Delsarte–Yudin bounds for 25 particles on the sphere S¹¹ with the Riesz repulsion 1/r^(3/2)

N = 25 classical particles lie on the unit sphere in ℝ¹², and r is the chord between two. The energy E sums 1/r^(3/2) over all 300 pairs, and E₀ is its minimum.

Bounds are rounded outwards (lower ones down, upper ones up). Gaps come from the printed bounds.

With t = x·y = 1 − r²/2, a pair has f(t) = 1/(2 − 2t)^(3/4). The zonal polynomials of S¹¹ are P₁ = t, P₂ = (12t² − 1)/11, P₃ = (14t³ − 3t)/11, P₄ = (224t⁴ − 84t² + 3)/143, … By the addition theorem, each structure factor S_k = 1 + (2/25) Σ_pairs P_k(t) is a sum of squares. For h = Σ c_k P_k,
E = 312.5 c₀ − 12.5 h(1) + Σ_pairs (f − h) + 12.5 Σ_(k≥1) c_k S_k,
so E₀ ≥ 312.5 c₀ − 12.5 h(1) if h ≤ f and c₁, c₂, … ≥ 0.

Where should h touch f? The uniform moments are ⟨t^j⟩ = 0, 1/12, 0, 1/56, … If S₁ to S_m vanished, a particle's 24 partners would have Σ t^j = 25⟨t^j⟩ − 1 = −1, 13/12, −1, −31/56, … up to j = m. Rule m, the Gauss or Radau quadrature for these sums, puts w partners at each root t of a polynomial. As f's derivatives are nonnegative, its Hermite interpolant there is an h ≤ f. Each has c_k ≥ 0, and proves E₀ ≥ 12.5 Σ w f. The last column is the rule's own 1 + Σ w P_(m+1)(t), which no real configuration can make negative. All entries are calculated from the unrounded t and w.
m | polynomial | t (w) | f(t) | lower bound | S_(m+1)
1 | 24t + 1 | −1/24 (24) | 0.5767 | 173.00 | −1.1
2 | (t + 1)(276t − 1) | −1 (1.08), 0.004 (22.92) | 0.3536, 0.5962 | 175.582 | −0.11
3 | 144t² + 132t − 1 | −0.924 (1.27), 0.008 (22.73) | 0.3640, 0.5980 | 175.687 | 2.3
At m = 4, the rule has a root outside (−1, 1). Rule 3 has S₅ = 0.29, S₆ = 1.5, S₇ = 0.48, S₈ = 1.5, S₉ = 0.68, and nothing negative up to k = 16, so by duality those degrees add nothing.

For an explicit h of degree 3, round the nodes to −0.9, −0.9, 0, 0 (doubled where h is tangent). Calculated unrounded and shown to 5 decimals, f's divided differences are
order 0: 0.36742, 0.36742, 0.5946, 0.5946
order 1: 0.14503, 0.25243, 0.44595
order 2: 0.11933, 0.21503
order 3: 0.10634
h = 0.36742 + 0.14503(t + 0.9) + 0.11933(t + 0.9)² + 0.10634(t + 0.9)²t
= 0.5946 + 0.44595t + 0.31073t² + 0.10634t³
= 0.6205 + 0.46874 P₁ + 0.28484 P₂ + 0.08355 P₃.
Here f − h = (t + 0.9)²t² f⁽⁴⁾(ξ)/24 ≥ 0, h(1) = 1.45763 and E₀ ≥ 175.68.

The best of 1000 numerical descents has, numerically, 2 kinds of site (20 + 5). Its pairs lie at t = −1 (×10), −0.809 (×5), 0 (×280), 0.309 (×5), where f = 0.3536, 0.3812, 0.5946, 0.7846 (at the unrounded t). Its verified energy gives 175.687 ≤ E₀ ≤ 175.854. Random positions average 190.80, so the correlation energy (the amount that the upper bound saves) is 14.95. Relative to the correlation energy, the gap is 19% at degree 1, 1.8% at 2 and 1.1% at 3.

Of the remaining gap of 0.167, Σ (f − h) supplies 61.0% (all shares are uncertified, and from unrounded values). Here the trial's pairs are assigned to the relaxed optimum's nearest shell in t:
r | partners, relaxed | partners, trial | share of gap
1.409 | 22.7 | 22.8 | 57.8%
1.962 | 1.27 | 1.2 | 3.2%
The S_k supply 39.0%. Forbidding P_k at degree 3 adds the last column to the relative gap. A 0 means zero within the solvers' tolerance.
k | c_k | relaxed S_k | trial S_k | share of gap | loss
1 | 0.470 | 0 | 0 | 0% | 306%
2 | 0.285 | 0 | 0.018 | 39.0% | 18%
3 | 0.0827 | 0 | 0 | 0% | 0.70%

No slack term can exceed the gap, so a ground state has every r ≥ 0.9 (by interval bounds on the last f − h; the trial's least is 1.176) and S₁ ≤ 0.167/(12.5c₁) ≤ 0.029, or |Σx| ≤ 0.86.